Alignment of HCAs in 800 GW/cm²

Treat HCAs as a rigid linear rotor with B = 14.74 GHz. A nonresonant laser of 800 GW/cm², polarized linearly, acts on its polarizability anisotropy of 3.1 Å³ (B3LYP/def2-TZVPPD). The coupling is 0.3163 GHz per Å³·GW/cm². In units of B, rounded, with constants dropped and nuclear spin ignored,

H = J² − 53.2 cos²θ,

where θ is the angle between axis and field. The angular momentum J has projection M = 0 on the field. Bound the lowest energy E in this sector, and its ⟨cos²θ⟩. All claims are about this model, not about experiment.

Bounds, including derived ones and the tabulated min U and max U, are rounded outwards (lower ones down, upper ones up). Slacks come from the printed numbers.

Put c = cos θ and write the state's θ dependence as f(c). Then H takes f to −(1 − c²)f″ + 2cf′ + (−53.2c²)f. Dropping the derivatives gives E ≥ −53.20, from c = −1. The field-free state f = 1 has ⟨c⟩ = 0 and ⟨c²⟩ = 1/3, so E ≤ −17.73.

For f = exp(∫W dc) the local energy is

U = −53.2c² + 2cW − (1 − c²)(W′ + W²),

and Barta's inequalities put E between its least and greatest values on [−1, 1]. The least is concave in W, so finding a good polynomial W is a convex problem.

W = 6.7c gives U = −6.7 − 77.99c² + 44.89c⁴, with minima −40.574 at c = ±0.93.

W = 10.121c − 3.442c³ gives U ≈ −10.121 − 114.9456c² + 154.8976c⁴ − 81.5203c⁶ + 11.8474c⁸, with minima −39.844 at c = ±0.87 and −39.842 at c = ±1.

W = 13.1476c − 9.834c³ + 3.454c⁵ gives U ≈ −13.1476 − 157.11459c² + 365.00638c⁴ − 421.94017c⁶ + 255.46445c⁸ − 79.86339c¹⁰ + 11.93012c¹², with minima −39.7010 at c = ±0.79 and −39.7014 at c = ±0.96.

In the table, Ritz's upper bound uses a polynomial f of one degree more than W. Degree 25 gives E ≤ −39.65289628, which is 21.9 below the field-free state's energy. Slack is the distance from min U up to that bound, relative to 21.9. The moments are those of the dual optimum, an uncertified distribution on the lowest points of U.

degree of W | min U | slack | max U | Ritz | ⟨c²⟩ | time
1 | −40.58 | 4.2% | −6 | −35.7 | 0.863 | 40 ms
3 | −39.85 | 0.90% | −10 | −39.26 | 0.861 | 70 ms
5 | −39.702 | 0.22% | −13 | −39.636 | 0.862 | 90 ms
7 | −39.672 | 0.087% | −15 | −39.65260 | 0.862 | 100 ms
9 | −39.6605 | 0.035% | −18 | −39.6528937 | 0.862 | 200 ms
11 | −39.6568 | 0.018% | −20 | −39.65289626 | 0.862 | 200 ms

The state of degree 25 has ⟨c²⟩ = 0.862. Altogether −39.6568 ≤ E ≤ −39.65289628, or about −584.5 GHz for HCAs. Barta's lower bound is closer than Ritz's upper one at degree 1 and 3.

E is concave in the coupling x = 53.2 of cos²θ, with slope −⟨cos²θ⟩. Lower bounds on either side (each from its own W), with the Ritz bound at x (rounded up), therefore enclose the slope. W of degree 1 gives E ≥ −15.6 at x = 23.2 and E ≥ −67 at 83.2, so (−15.6 + 39.6)/30 ≤ ⟨cos²θ⟩ ≤ (−39.6 + 67)/30, or 0.80 ≤ ⟨cos²θ⟩ ≤ 0.92. W of degree 3 gives E ≥ −31.31 at x = 43.2 and E ≥ −48.52 at 63.2, so (−31.31 + 39.65)/10 ≤ ⟨cos²θ⟩ ≤ (−39.65 + 48.52)/10, or 0.834 ≤ ⟨cos²θ⟩ ≤ 0.887. W of degree 11 gives E ≥ −37.077 at x = 50.2 and E ≥ −42.25 at 56.2, so (−37.077 + 39.652)/3 ≤ ⟨cos²θ⟩ ≤ (−39.652 + 42.25)/3, or 0.8583 ≤ ⟨cos²θ⟩ ≤ 0.8660.

Gaps and ratios use the printed bounds unless stated. Intermediate decimals and uncertified values are each rounded from full precision. The final lower bound is the table's at degree 11.